Is there a gap in a four-state chain with the moves 02 ↔ 20, 03 ↔ 22, 11 ↔ 12 and 23 ↔ 31?

Each site of an infinite chain has the states |0⟩, |1⟩, |2⟩, |3⟩, and H = Σhᵢ, where hᵢ acts on 2 consecutive sites as P₁ + P₂ + P₃ + P₄ + 2P₅, with orthogonal projectors on
P₁: |02⟩ − |20⟩
P₂: |03⟩ − 2|22⟩
P₃: 2|11⟩ − |12⟩
P₄: 2|23⟩ − |31⟩
P₅: the span of |13⟩, |21⟩, |32⟩
Bound Δ, the infimum of the positive spectrum over all finite defects and domain walls between zero-energy states.

All bounds are rounded outwards (lower ones down, upper ones up).

The moves conserve the count N(1) + N(2) + 2N(3). Up to period 3, the repeating patterns on which no term acts are 0, 3, 01 and 001.

On 3 sites, h₁+h₂ splits the strings on which it acts into connected classes. Those with the lowest nonzero levels are:
003 022 030 202 220: [[2,−4,0,0,0], [−4,13,0,−5,0], [0,0,2,0,−4], [0,−5,0,10,−5], [0,0,−4,−5,13]]/10, characteristic polynomial x(10x² − 15x + 1)(10x² − 25x + 11), eigenvalues 0, (15 − √185)/20, (25 − √185)/20, (15 + √185)/20, (25 + √185)/20
023 031 032 203 221 222: [[13,−4,0,−5,0,0], [−4,4,0,0,−4,0], [0,0,22,0,0,−4], [−5,0,0,7,0,−4], [0,−4,0,0,28,0], [0,0,−4,−4,0,16]]/10, characteristic polynomial 1250x⁶ − 11250x⁵ + 38525x⁴ − 62175x³ + 46932x² − 13760x + 992, eigenvalues 0.105, 0.442, 1.41, 1.75, …
033 223 231 232 311 312: [[1,−2,0,0,0,0], [−2,8,−2,0,0,0], [0,−2,5,0,−2,0], [0,0,0,14,0,−2], [0,0,−2,0,5,−2], [0,0,0,−2,−2,2]]/5, characteristic polynomial 3125x⁶ − 21875x⁵ + 54375x⁴ − 58125x³ + 25220x² − 3360x + 128, eigenvalues 0.0665, 0.123, 0.671, 1.36, …
103 111 112 121 122: [[1,0,0,0,−2], [0,8,−2,−2,0], [0,−2,5,0,−2], [0,−2,0,11,0], [−2,0,−2,0,5]]/5, characteristic polynomial 625x⁵ − 3750x⁴ + 7900x³ − 6850x² + 2019x − 8, eigenvalues 0.00402, 0.613, 1.27, 1.68, …

Lower bounds. Let εₘ be the least nonzero level of m consecutive terms with open ends. Terms more than 1 apart commute, so their products are ≥ 0, and ‖h‖ ≤ 2. Squaring the block and adding its translates, as Knabe did, then gives Δ ≥ (mεₘ − 2)/(m − 1), which no length below makes positive. A semidefinite program also looks for a γ for which H² − γH splits into positive m-term pieces and positive distant products, so Δ ≥ γ.
m | largest matrix | εₘ ≥ | in the class of | unknowns in the program | γ | seconds
2 | 6 | 0.00401 | 103 | 7 | fails (≈ −1.1) | 0.04
3 | 20 | 0.00187 | 1003 | 107 | fails (≈ −0.10) | 0.2
4 | 65 | 0.00114 | 10003 | – | not run | 0.2
5 | 222 | 0.000790 | 100003 | – | not run | 0.6

Upper bounds. H maps a finite defect in such patterns only to other shapes and positions of it, and any positive level among these is at least Δ (z is the Bloch phase per step, tried at ±1). A search of hundreds of defects for low levels gave these examples:
- …333 1 333… and …333 2 333… form a closed class, which stays in place. On it 5H = [[11,−2], [−2,14]]. Here the lowest level is 2.
- …333 1 000… and …333 23 000… form a closed class, which stays in place. On it 5H = [[1,−2], [−2,14]]. Here the lowest level is (15 − √185)/10 ≤ 0.1399.
- …000 2 000… only hops, in steps of 1. On it 2H = 2 − z − z⁻¹. Its rank is 0 at z = 1 but 1 at z = −1. So a band rises continuously from zero, as about 0.50 times the squared change in wave number.

Hence Δ = 0, and no block of any length could give a positive bound.